From density inequalities to an energy bound: Rn⁷⁺

The radon ion Rn⁷⁺ has 79 electrons and a fixed nucleus, with H = Σᵢ(−½∇ᵢ² − 86/rᵢ) + W (continuum, nonrelativistic, atomic units), where W sums 1/rᵢⱼ over 3081 pairs. A state with density ρ has kinetic energy T ≥ K∫ρ^(5/3) with K = 2.235 (Lieb–Thirring, with Frank, Hundertmark, Jex and Nam's constant), and ⟨W⟩ ≥ D(ρ) − C∫ρ^(4/3) with C = 1.68 (Lieb–Oxford), where D is the Hartree energy. Use them to bound Rn⁷⁺'s lowest energy E.

Bounds are rounded outwards (lower ones down, upper ones up). Gaps and percentages come from the printed numbers.

The Hartree–Fock determinant [Xe] 4f¹⁴ 5d¹⁰ 6s ²S gives E ≤ −21856. It has T = 21856 against K∫ρ^(5/3) = 16250, and a repulsion 385 below its Hartree energy against the allowance C∫ρ^(4/3) = 843 (ρ spherically averaged). So Lieb–Thirring gives away 5606, or 26% of T, and Lieb–Oxford 458.

Without W, Lieb–Thirring gives E ≥ −1.471 × 86² × 79^(1/3) ≥ −46683, where the exact shells give −86²(2/2 + 8/8 + 18/18 + 32/32 + 19/50) ≥ −32395. To keep W, use D(ρ) ≥ ∫Vρ − D(σ), which drops D(ρ − σ) ≥ 0. Here σ is a sum of Gaussians of charges q and radii a, with the potential V = Σq erf(r/a)/r. Then E ≥ 79μ − D(σ) + ∫min[Kρ^(5/3) − Cρ^(4/3) − (86/r − V + μ)ρ], minimized over ρ at each point. With (q, a) = (1.9, 0.0098), (10.3, 0.047), (29, 0.15), (37.2, 0.47) and μ = −5.8, E ≥ −33337. That is still 942 below the bare shells.

Instead, apply Lieb–Thirring only to a share ε of T, just to tame the concave term, and keep the rest exact. As f(ρ) = εKρ^(5/3) − Cρ^(4/3) ≥ −C²ρ/(4εK), that costs about εT + 79C²/(4εK) = 21856ε + 24.9/ε, which suggests ε ≈ 0.034. The full bound is best at ε = 0.033, which leaves 79 electrons in h = −0.4835∇² − 86/r + V − C²/(0.132K), a shift of about 9.57. Then (q, a) = (1.2, 0.01), (5.3, 0.039), (15.4, 0.11), (33.2, 0.3), (23.8, 0.82) gives D(σ) ≤ 8447.70 (the unrounded sum of self-energies near 57.4, 287, 860, 1466, 276 and cross terms near 178, 189, 150, 39.3, 789, 656, 173, 1806, 500, 1021) and, per electron, the lower bounds 1s² −3299.33, 2s² −568.77, 2p⁶ −548.20, 3s² −146.42, 3p⁶ −136.73, 3d¹⁰ −118.83, 4s² −42.92, 4p⁶ −38.66, 4d¹⁰ −30.81, 4f¹⁴ −20.09, 5s² −17.71, 5p⁶ −16.20, 5d¹⁰ −13.71, 6s −12.48, so E ≥ −14516.28 − 8447.70 ≥ −22964.

A better line under f is a tangent to its convex envelope g, taken at the local value of σ: f(ρ) ≥ g(σ) + g′(σ)(ρ − σ). For ε = 0.049, g = f above ρ = (C/(2εK))³ = 451, where the determinant has about 21 electrons. Now h = −0.4755∇² − 86/r + V + g′(σ), with (q, a) = (0.17, 0.0052), (1.2, 0.012), (5.3, 0.041), (15.4, 0.11), (33.5, 0.3), (23.3, 0.81). The tables give its terms at a few radii (adding V's parts as rounded), and then its filled levels beside the unscreened ones.

r | σ | V | g′(σ)
0.01 | 83000 | 17 + 91 + 143 + 158 + 126 + 32 = 567 | 250
0.03 | 10500 | 6 + 40 + 124 + 154 + 126 + 32 = 482 | 38.5
0.1 | 1150 | 2 + 12 + 53 + 123 + 121 + 32 = 343 | −3.43
0.3 | 90.1 | 0.6 + 4.0 + 17.7 + 51.3 + 94.1 + 31.0 = 198.7 | −6.44
1 | 1.72 | 0.2 + 1.2 + 5.3 + 15.4 + 33.5 + 21.4 = 77.0 | −6.44
3 | under 0.001 | 0.06 + 0.40 + 1.77 + 5.13 + 11.17 + 7.77 = 26.30 | −6.44

subshell | electrons | −86²/(1.902n²) | determinant's orbital energy | level ≥
1s | 2 | −3889 | −3233 | −3165.83
2s | 2 | −972 | −560 | −550.85
2p | 6 | −972 | −540 | −532.91
3s | 2 | −432 | −142 | −141.09
3p | 6 | −432 | −132 | −132.36
3d | 10 | −432 | −114 | −116.00
4s | 2 | −243 | −37.0 | −39.17
4p | 6 | −243 | −32.6 | −35.17
4d | 10 | −243 | −24.4 | −27.67
4f | 14 | −243 | −13.2 | −17.22
5s | 2 | −156 | −9.92 | −14.45
5p | 6 | −156 | −8.24 | −13.02
5d | 10 | −156 | −5.32 | −10.61
6s | 1 | −108 | −3.40 | −9.37

With D(σ) ≤ 8540.54 (the unrounded sum of self-energies near 2.22, 47.9, 273, 860, 1492, 267 and cross terms near 17.6, 24.6, 26.8, 21.4, 5.52, 168, 188, 151, 38.9, 785, 662, 172, 1822, 495, 1020) and ∫[σg′(σ) − g(σ)] ≤ 310.42, E ≥ −13896.79 − 8540.54 − 310.42 ≥ −22748. Other shares, with σ refitted, give:

ε | constant shift: E ≥ | tangent: E ≥ | gain
0.01 | −24186 | −24183 | 3
0.02 | −23161 | −23114 | 47
0.1 | −24111 | −22944 | 1167
0.2 | −26969 | −23553 | 3416

Evaluating each step in the determinant splits the gap (uncertified):

step | constant, ε = 0.033 | tangent, ε = 0.049
Lieb–Oxford | 458 | 458
Lieb–Thirring on εT | 185 | 275
replacing f by a line | 449 | 148
D(ρ − σ) | 1 | 2
the rest (orbital relaxation, mesh and rounding) | 15 | 9

The pointwise, constant and tangent bounds miss the determinant by 53%, 5.1% and 4.1% of its energy. In the last, Lieb–Oxford causes 51% of the gap. The bound −22748 closes 92% of the bare shells' gap. Onsager's smearing, which needs no share of T, gives the best bound, E ≥ −22228. The pointwise, constant and tangent bounds took 0.4, 1 and 6 seconds, but the constant one started from the σ of Onsager's bound, which took 5.